Barta and Temple with polynomials for a Coulomb-plus-quadratic potential in a disc

(a) A particle in the unit disc, with ψ = 0 on the boundary, has H = −∇² + V with V = 6/r + 2r² (ħ²/2m = 1). E₀ is its lowest energy with angular momentum ℓ = 1. Enclose E₀.
(b) As in (a), with V = 6/r + 20r².
(c) As in (a), with V = 6/r + 30r².

Bounds are rounded outwards (lower ones down, upper ones up), the second level without V is rounded down, and energy variances are rounded up. Gaps and percentages come from the rounded numbers as printed.

(a) Writing ψ = re^(iθ)f(r) makes f a radial function in 4 dimensions, with ∇²f = f″ + 3f′/r and weight r³.

If f > 0 inside, Barta's inequality gives E₀ ≥ inf U, where U = Hf/f.

For f = (1 − r)(1 + r/2) = 1 − r/2 − r²/2, Hf = 15/(2r) + 1 − 3r + 2r² − r³ − r⁴, and
  r(1 − r)(2 + r)(U − 23) = 15 − 44r + 17r² + 27r³ − 2r⁴ − 2r⁵ = r(r − 1/2)²[(1 − r)(6 + 2r) + 35/2] + (83/2)(r − 399/664)² + 159/10624 ≥ 0
so E₀ ≥ 23.

For f = (1 − r)(1 + 8r/3 − 7r²/3) = 1 + 5r/3 − 5r² + 7r³/3, Hf = 1/r + 50 − 65r + 16r² + 10r³/3 − 10r⁴ + 14r⁵/3, and
  r(3 + 8r − 7r²)(U − 77/3) = 3 + 76r − 742r²/3 + 557r³/3 + 16r⁴ − 14r⁵ = r(r − 2/3)²[(1 − r)(50/3 + 14r) + 515/3] + (134/27)(r − 52/67)² + 19/1809 ≥ 0
so E₀ ≥ 77/3 > 25.66.

Without V the second level of this sector is j² > 49, with j the second zero of the Bessel function of order 1. As
  r(V − 8) = 6 − 8r + 2r³ = (1 − r)[(1 − r)(4 + 2r) + 2] ≥ 0
H's second level is E₁ ≥ 49 + 8 = 57 = ρ. If E₁ ≥ ρ, then (H − E₀)(H − ρ) ≥ 0, so a state of mean energy η < ρ and variance σ² gives Temple's bounds η − σ²/(ρ − η) ≤ E₀ ≤ η.

For f = 1 − r², (H − 28)f = 6/r − 20 − 6r + 30r² − 2r⁴. Averaging over the normalized measure, ⟨rⁿ⟩ = 4/(n + 4). Then
  ‖f‖² = ⟨1 − 2r² + r⁴⟩ = 1 − 4/3 + 1/2 = 1/6
  (f, (H − 28)f) = ⟨6/r − 20 − 12r + 50r² + 6r³ − 32r⁴ + 2r⁶⟩ = 8 − 20 − 48/5 + 100/3 + 24/7 − 16 + 4/5 = −4/105
  ‖(H − 28)f‖² = ⟨36/r² − 240/r + 328 + 600r − 1164r² − 384r³ + 980r⁴ + 24r⁵ − 120r⁶ + 4r⁸⟩ = 72 − 320 + 328 + 480 − 776 − 1536/7 + 490 + 32/3 − 48 + 4/3 = 130/7
so η = 28 + (−4/105)/(1/6) = 972/35 and σ² = (130/7)/(1/6) − (8/35)² < 112. Thus E₀ ≥ 972/35 − 112/(57 − 972/35) > 23.93.

So 25.66 ≤ E₀ ≤ 27.78, a gap of 14% of the kinetic energy (15.1). Numerically (uncertified) E₀ ≈ 27.131. On the same scale the lower bounds 23.00, 25.66 and 23.93 miss it by 27%, 9.7% and 21%, and the upper by 4.3%.

(b) For f = (1 − r)(1 − r/2) = 1 − 3r/2 + r²/2, Hf = 21/(2r) − 13 + 3r + 20r² − 30r³ + 10r⁴, and
  r(2 − r)(1 − r)(U − 29) = 21 − 84r + 93r² + 11r³ − 60r⁴ + 20r⁵ = (r − 3/5)²[20r(r − 9/10)² + (2909/50 − 278r/5)] + 69/1250 + r²/2 ≥ 0
so E₀ ≥ 29.

For f = (1 − r)(1 + 3r/2 − 3r²/2) = 1 + r/2 − 3r² + 3r³/2, Hf = 9/(2r) + 27 − 81r/2 + 29r² + 10r³ − 60r⁴ + 30r⁵, and
  r(2 + 3r − 3r²)(U − 31) = 9 + r − 111r² + 133r³ + 60r⁴ − 60r⁵ = (r − 1/2)²[r(1 − r)(60 + 60r) + 88r + 36] + r² ≥ 0
so E₀ ≥ 31.

As
  r(V − 84/5) = 6 − 84r/5 + 20r³ = 20r(r − 3/5)² + 24(r − 1/2)² ≥ 0
H's second level is E₁ ≥ 49 + 84/5 > 65 = ρ.

For f = 1 + r − 4r² + 2r³, (H − 34)f = 3/r + 4 − 88r + 168r² − 48r³ − 80r⁴ + 40r⁵. Averaging over the normalized measure, ⟨rⁿ⟩ = 4/(n + 4). Then
  ‖f‖² = ⟨1 + 2r − 7r² − 4r³ + 20r⁴ − 16r⁵ + 4r⁶⟩ = 1 + 8/5 − 14/3 − 16/7 + 10 − 64/9 + 8/5 = 43/315
  (f, (H − 34)f) = ⟨3/r + 7 − 96r + 70r² + 480r³ − 976r⁴ + 488r⁵ + 264r⁶ − 320r⁷ + 80r⁸⟩ = 4 + 7 − 384/5 + 140/3 + 1920/7 − 488 + 1952/9 + 528/5 − 1280/11 + 80/3 = −193/3465
  ‖(H − 34)f‖² = ⟨9/r² + 24/r − 512 + 304r + 8800r² − 30432r³ + 36272r⁴ − 1728r⁵ − 31616r⁶ + 21120r⁷ + 2560r⁸ − 6400r⁹ + 1600r¹⁰⟩ = 18 + 32 − 512 + 1216/5 + 17600/3 − 121728/7 + 18136 − 768 − 63232/5 + 7680 + 2560/3 − 25600/13 + 3200/7 = 454/455
so η = 34 + (−193/3465)/(43/315) = 15889/473 and σ² = (454/455)/(43/315) − (193/473)² < 7.15. Thus E₀ ≥ 15889/473 − 7.15/(65 − 15889/473) > 33.364.

So 33.364 ≤ E₀ ≤ 33.592, a gap of 1.5% of the kinetic energy (14.8). Numerically (uncertified) E₀ ≈ 33.5353. On the same scale the lower bounds 29.000, 31.000 and 33.364 miss it by 31%, 17% and 1.2%, and the upper by 0.38%.

(c) For f = (1 − r)(1 − r/2) = 1 − 3r/2 + r²/2, Hf = 21/(2r) − 13 + 3r + 30r² − 45r³ + 15r⁴, and
  r(2 − r)(1 − r)(U − 32) = 21 − 90r + 102r² + 28r³ − 90r⁴ + 30r⁵ = (r − 1/2)²(1 − r)[30r(1 − r) + 139/2] + 8(r − 85/128)² + 199/2048 ≥ 0
so E₀ ≥ 32.

For f = (1 − r)(1 + r/3 − 2r²/3) = 1 − 2r/3 − r² + 2r³/3, Hf = 8/r + 4 − 16r + 34r² − 20r³ − 30r⁴ + 20r⁵, and
  r(1 + r)(3 − 2r)(U − 267/8) = 24 − 513r/8 − 363r²/8 + 627r³/4 + 30r⁴ − 60r⁵ = (r − 1/2)²[r(1 − r)(90 + 60r) + 207r/4 + 5061/64] + (1587/64)(r − 19/46)² ≥ 0
so E₀ ≥ 267/8 > 33.3.

As
  r(V − 96/5) = 6 − 96r/5 + 30r³ = 30r(r − 2/5)² + 24(r − 1/2)² ≥ 0
H's second level is E₁ ≥ 49 + 96/5 > 68 = ρ.

For f = 1 − r, (H − 38)f = 9/r − 44 + 38r + 30r² − 30r³. Averaging over the normalized measure, ⟨rⁿ⟩ = 4/(n + 4). Then
  ‖f‖² = ⟨1 − 2r + r²⟩ = 1 − 8/5 + 2/3 = 1/15
  (f, (H − 38)f) = ⟨9/r − 53 + 82r − 8r² − 60r³ + 30r⁴⟩ = 12 − 53 + 328/5 − 16/3 − 240/7 + 15 = −2/105
  ‖(H − 38)f‖² = ⟨81/r² − 792/r + 2620 − 2804r − 1736r² + 4920r³ − 1380r⁴ − 1800r⁵ + 900r⁶⟩ = 162 − 1056 + 2620 − 11216/5 − 3472/3 + 19680/7 − 690 − 800 + 360 = 724/105
so η = 38 + (−2/105)/(1/15) = 264/7 and σ² = (724/105)/(1/15) − (2/7)² = 5064/49. Thus E₀ ≥ 264/7 − (5064/49)/(68 − 264/7) = 1818/53 > 34.3.

So 34.3 ≤ E₀ ≤ 37.8, a gap of 24% of the kinetic energy (14.8). Numerically (uncertified) E₀ ≈ 36.86. On the same scale the lower bounds 32.0, 33.3 and 34.3 miss it by 33%, 24% and 17%, and the upper by 6.4%.